Temple's inequality for Rydberg atoms with blockade on a strip of three triangles

The bonds ⟨ij⟩ are 1–2, 1–3, 2–3, 2–4, 3–4, 3–5, 4–5. Each atom is 0 or 1 (excited, at energy δ), and bonded atoms are never both excited. Each allowed flip has amplitude −g. Enclose the lowest eigenvalue E₀ for
  (a) g = 3; δ = −1
  (b) g = 1 on sites 2, 4 and 2 elsewhere; δ = −2 on sites 2, 4 and −3 elsewhere
  (c) g = 3; δ = −4

Bounds on energies and overlaps are rounded outwards (lower ones down, upper ones up). Percentages come from the rounded numbers as printed.

(a) No off-diagonal element is positive, so by Perron–Frobenius some ground state is nonnegative and has every symmetry. Up to the site permutation (1 5)(2 4), the amplitudes (with their weights) are ψ₁ on 00000 (1), ψ₂ on 10000 (2), ψ₃ on 01000 (2), ψ₄ on 00100 (1), ψ₅ on 10010 (2), ψ₆ on 10001 (1). The weight w counts the configurations that share an amplitude. H is symmetric for the squared norm Σ wψ², and ⟨H⟩ = Σ wψ(Hψ)/Σ wψ². On the amplitudes, H acts as
  (Hψ)₁ = −6ψ₂ − 6ψ₃ − 3ψ₄
  (Hψ)₂ = −3ψ₁ − ψ₂ − 3ψ₅ − 3ψ₆
  (Hψ)₃ = −3ψ₁ − ψ₃ − 3ψ₅
  (Hψ)₄ = −3ψ₁ − ψ₄
  (Hψ)₅ = −3ψ₂ − 3ψ₃ − 2ψ₅
  (Hψ)₆ = −6ψ₂ − 2ψ₆

Delete row and column 2. What is left maps (4, 3, 2, 2, 1) to (−24, −21, −14, −13, −2), so none of its levels is below the smallest entry-by-entry ratio of the second vector to the first (Barta). By interlacing, the second level of these equations is at least β = −7. Then ⟨(H − E₀)(H − β)⟩ ≥ 0 gives E₀ ≥ ⟨H⟩ − σ²/(β − ⟨H⟩), for a state of variance σ² with ⟨H⟩ < β (Temple), while E₀ ≤ ⟨H⟩.

ψ = (4, 3, 2, 1, 2, 2) has Hψ = (−33, −27, −20, −13, −19, −22), and
  ⟨ψ|ψ⟩ = 16 + 18 + 8 + 1 + 8 + 4 = 55
  ⟨ψ|Hψ⟩ = −132 − 162 − 80 − 13 − 76 − 44 = −507
  ⟨Hψ|Hψ⟩ = 1089 + 1458 + 800 + 169 + 722 + 484 = 4722
So ⟨H⟩ = −507/55 ≤ −9.2181 and σ² = 4722/55 − (507/55)² ≈ 0.8797. In terms of the three sums, Temple's bound is (β⟨ψ|Hψ⟩ − ⟨Hψ|Hψ⟩)/(β⟨ψ|ψ⟩ − ⟨ψ|Hψ⟩), so E₀ ≥ [−7·(−507) − 4722]/[−7·55 + 507] = −1173/122 ≥ −9.6148.

ψ = (16, 13, 9, 6, 9, 11) has Hψ = (−150, −121, −84, −54, −84, −100), and
  ⟨ψ|ψ⟩ = 256 + 338 + 162 + 36 + 162 + 121 = 1075
  ⟨ψ|Hψ⟩ = −2400 − 3146 − 1512 − 324 − 1512 − 1100 = −9994
  ⟨Hψ|Hψ⟩ = 22500 + 29282 + 14112 + 2916 + 14112 + 10000 = 92922
So ⟨H⟩ = −9994/1075 ≤ −9.2967 and σ² = 92922/1075 − (9994/1075)² ≈ 0.0096. Then E₀ ≥ [−7·(−9994) − 92922]/[−7·1075 + 9994] ≥ −9.3010. This state's squared overlap with the ground state is at least (β − ⟨H⟩)/(β − E₀) (Eckart), and so by the lower bound at least 0.998.

Hence −9.3010 ≤ E₀ ≤ −9.2967, a gap of 0.059% of the trial energy's depth below the best unsymmetrized configuration (at −2). Numerically (uncertified) E₀ ≈ −9.29800, so the lower bound has 70% of the slack.

(b) Now
  (Hψ)₁ = −4ψ₂ − 2ψ₃ − 2ψ₄
  (Hψ)₂ = −2ψ₁ − 3ψ₂ − ψ₅ − 2ψ₆
  (Hψ)₃ = −ψ₁ − 2ψ₃ − 2ψ₅
  (Hψ)₄ = −2ψ₁ − 3ψ₄
  (Hψ)₅ = −ψ₂ − 2ψ₃ − 5ψ₅
  (Hψ)₆ = −4ψ₂ − 6ψ₆

Delete row and column 2. What is left maps (2, 3, 2, 5, 1) to (−10, −18, −10, −31, −6), so β = −31/5.

ψ = (1, 2, 0, 0, 1, 4) has Hψ = (−8, −17, −3, −2, −7, −32), and
  ⟨ψ|ψ⟩ = 1 + 8 + 2 + 16 = 27
  ⟨ψ|Hψ⟩ = −8 − 68 − 14 − 128 = −218
  ⟨Hψ|Hψ⟩ = 64 + 578 + 18 + 4 + 98 + 1024 = 1786
So ⟨H⟩ = −218/27 ≤ −8.0740 and σ² = 1786/27 − (218/27)² ≈ 0.9575. Then E₀ ≥ [−(31/5)·(−218) − 1786]/[−(31/5)·27 + 218] = −2172/253 ≥ −8.5850.

ψ = (5, 8, 2, 2, 4, 14) has Hψ = (−40, −66, −17, −16, −32, −116), and
  ⟨ψ|ψ⟩ = 25 + 128 + 8 + 4 + 32 + 196 = 393
  ⟨ψ|Hψ⟩ = −200 − 1056 − 68 − 32 − 256 − 1624 = −3236
  ⟨Hψ|Hψ⟩ = 1600 + 8712 + 578 + 256 + 2048 + 13456 = 26650
So ⟨H⟩ = −3236/393 ≤ −8.2340 and σ² = 26650/393 − (3236/393)² ≈ 0.0114. Then E₀ ≥ [−(31/5)·(−3236) − 26650]/[−(31/5)·393 + 3236] ≥ −8.2397. This state's squared overlap with the ground state is at least 0.997.

Hence −8.2397 ≤ E₀ ≤ −8.2340, a gap of 0.26% of the trial energy's depth below the best unsymmetrized configuration (at −6). Numerically E₀ ≈ −8.23685, so the lower bound has 50% of the slack.

(c) Now
  (Hψ)₁ = −6ψ₂ − 6ψ₃ − 3ψ₄
  (Hψ)₂ = −3ψ₁ − 4ψ₂ − 3ψ₅ − 3ψ₆
  (Hψ)₃ = −3ψ₁ − 4ψ₃ − 3ψ₅
  (Hψ)₄ = −3ψ₁ − 4ψ₄
  (Hψ)₅ = −3ψ₂ − 3ψ₃ − 8ψ₅
  (Hψ)₆ = −6ψ₂ − 8ψ₆

Delete row and column 2. What is left maps (3, 4, 2, 5, 1) to (−30, −40, −17, −52, −8), so β = −52/5.

ψ = (3, 3, 2, 1, 3, 4) has Hψ = (−33, −42, −26, −13, −39, −50), and
  ⟨ψ|ψ⟩ = 9 + 18 + 8 + 1 + 18 + 16 = 70
  ⟨ψ|Hψ⟩ = −99 − 252 − 104 − 13 − 234 − 200 = −902
  ⟨Hψ|Hψ⟩ = 1089 + 3528 + 1352 + 169 + 3042 + 2500 = 11680
So ⟨H⟩ = −902/70 = −451/35 ≤ −12.8857 and σ² = 11680/70 − (902/70)² ≈ 0.8155. Then E₀ ≥ [−(52/5)·(−902) − 11680]/[−(52/5)·70 + 902] = −1916/145 ≥ −13.2138.

ψ = (8, 10, 6, 3, 10, 12) has Hψ = (−105, −130, −78, −36, −128, −156), and
  ⟨ψ|ψ⟩ = 64 + 200 + 72 + 9 + 200 + 144 = 689
  ⟨ψ|Hψ⟩ = −840 − 2600 − 936 − 108 − 2560 − 1872 = −8916
  ⟨Hψ|Hψ⟩ = 11025 + 33800 + 12168 + 1296 + 32768 + 24336 = 115393
So ⟨H⟩ = −8916/689 ≤ −12.9404 and σ² = 115393/689 − (8916/689)² ≈ 0.0226. Then E₀ ≥ [−(52/5)·(−8916) − 115393]/[−(52/5)·689 + 8916] ≥ −12.9494. This state's squared overlap with the ground state is at least 0.996.

Hence −12.9494 ≤ E₀ ≤ −12.9404, a gap of 0.18% of the trial energy's depth below the best unsymmetrized configuration (at −8). Numerically E₀ ≈ −12.94325, so the lower bound has 68% of the slack.